Ground-state energy of a 1:1:1 mixture of point ions with Z = 1, 4 and 6 in 3 dimensions

Classical point ions of the species P, Q and R, with charges Z = 1, 4 and 6, fill space in the proportions 1:1:1. The pair energy is Z_i Z_j/r. A rigid background of charge density −1 neutralizes them, so a formula unit takes the volume 11. Bound E₀, the infimum of the energy per formula unit PQR over all periodic arrangements, with any cell.

Bounds are rounded outwards (lower ones down, upper ones up). Gaps and other differences come from the printed bounds.

Spread each charge over a ball of radius a. That can only lower the repulsions, and the smeared system's field energy is nonnegative. Undoing the self-energy and the change in the background's attraction leaves −3Z²/(5a) − 2πZa²/5 per particle (Onsager, Lieb and Narnhofer). With one radius for all, the best volume is ΣZ²/ΣZ = 53/11, so a = 1.048 and E₀ ≥ −45.526 (bounds use the unrounded a). It's better to let each cover just the background that it neutralizes, which gives −0.9Z²/a:
species | a | bound per particle | number
P | 0.62035 | −1.45080 | 1
Q | 0.98475 | −14.62308 | 1
R | 1.1273 | −28.74248 | 1
The sum is E₀ ≥ −44.817.

Neutral crystals can coexist as thick slabs, and their energies add. The table gives Ewald energies per particle. It has the pure crystals and the best compounds tried (overall or for this composition), whose free parameters are tuned within a range.
formula | structure type | if unmixed | change | value, at most
P | bcc | – | – | −1.44423
Q | bcc | – | – | −14.55693
R | bcc | – | – | −28.61246
PR | rock salt | −15.02835 | −0.015 | −15.04292
PR | NiAs (c/a = 1.64) | −15.02835 | −0.012 | −15.04025
PQR | half-Heusler | −14.87121 | 0.17 | −14.69843
P₂Q | AlB₂ (c/a = 1.06) | −5.81513 | −0.014 | −5.82866
P₂R | AlB₂ (c/a = 1.01) | −10.50031 | −0.032 | −10.53260
Q₂R | MgCu₂ | −19.24211 | −0.0052 | −19.24734
P₅Q | CaCu₅ (c/a = 0.72) | −3.62968 | −0.0042 | −3.63390
P₁₃Q | NaZn₁₃ | −2.38085 | −0.0048 | −2.38563
P₁₃R | NaZn₁₃ | −3.38482 | −0.0055 | −3.39034
The lowest combination with the right composition is (1/2) P₂R + (1/2) Q₂R, with E ≤ −44.6699. Here P₂R is P6/mmm with a = 2.093 and c/a = 1.008, R at (0, 0, 0), P at (1/3, 2/3, 1/2). Here Q₂R is Fd-3m (origin choice 1) with a = 4.820, R at (0, 0, 0), Q at (5/8, 5/8, 5/8). This state is 0.1471 above the better smearing bound. Overlaps account (from unrounded values) for under 0.1% (P–P), 2.3% (P–R), 17.0% (Q–Q), 1.2% (Q–R) and 2.6% (R–R), and field energy for the rest.

More generally, replace each pair energy by a smooth h_ij(r) that is no larger. If the matrix of Fourier transforms ĥ_ij(k) is positive semidefinite, the sum of h over all pairs and self-pairs is a sum of squares over k, so keeping k = 0 alone gives E₀ ≥ [Σ n_i n_j ∫(h_ij − v_ij)/11 − Σ n_i h_ii(0)]/2, where n = 1, 1, 1 and v_ij is the true pair energy. A semidefinite program takes h_ij as a Gaussian-smoothed pair energy plus a polynomial in r² times a Gaussian, and interval arithmetic verifies it. Its dual is the relaxed optimum, a set of neighbour shells (uncertified, and counted only above 0.02 neighbours) that no crystal need have. The uniform balls aren't among these functions, which is why a low degree can do worse. The table has the nearest shell of the pairs with R. Gaps are relative to the size of the upper bound.
method | R around P | R around Q | R around R | lower bound | gap | seconds (per Gaussian width)
one radius | – | – | – | −45.526 | 1.9% | –
own radii | – | – | – | −44.817 | 0.33% | –
degree 3 | – | 4.88 at 2.02 | 14.3 at 2.19 | −44.954 | 0.64% | 0.4
degree 7 | 3.21 at 1.62 | 4.48 at 1.96 | 8.86 at 2.10 | −44.7690 | 0.22% | 1.3
degree 15 | 4.88 at 1.61 | 5.23 at 1.95 | 7.08 at 2.09 | −44.7496 | 0.18% | 2.2
degree 25 | 4.81 at 1.61 | 5.65 at 1.95 | 6.72 at 2.09 | −44.7489 | 0.18% | 4.8
So −44.7489 ≤ E₀ ≤ −44.6699. For comparison, P₂R has 3 P around P at 1.21, 6 R around P at 1.60 and 8 R around R at 2.09–2.11; Q₂R has 6 Q around Q at 1.70, 6 R around Q at 2.00 and 4 R around R at 2.09.

Do the species mix? For one species with Z = 1 at density 1, the same method proves an energy ε of at least −1.448107 per particle. By scaling, a fully separated state, whatever its crystals, has E ≥ Σ n Z^(5/3) ε ≥ −44.7334, and the pure crystals above give E ≤ −44.6136. No trial state here is below −44.7334, so the bounds only show that mixing saves at most 0.1353 per formula unit.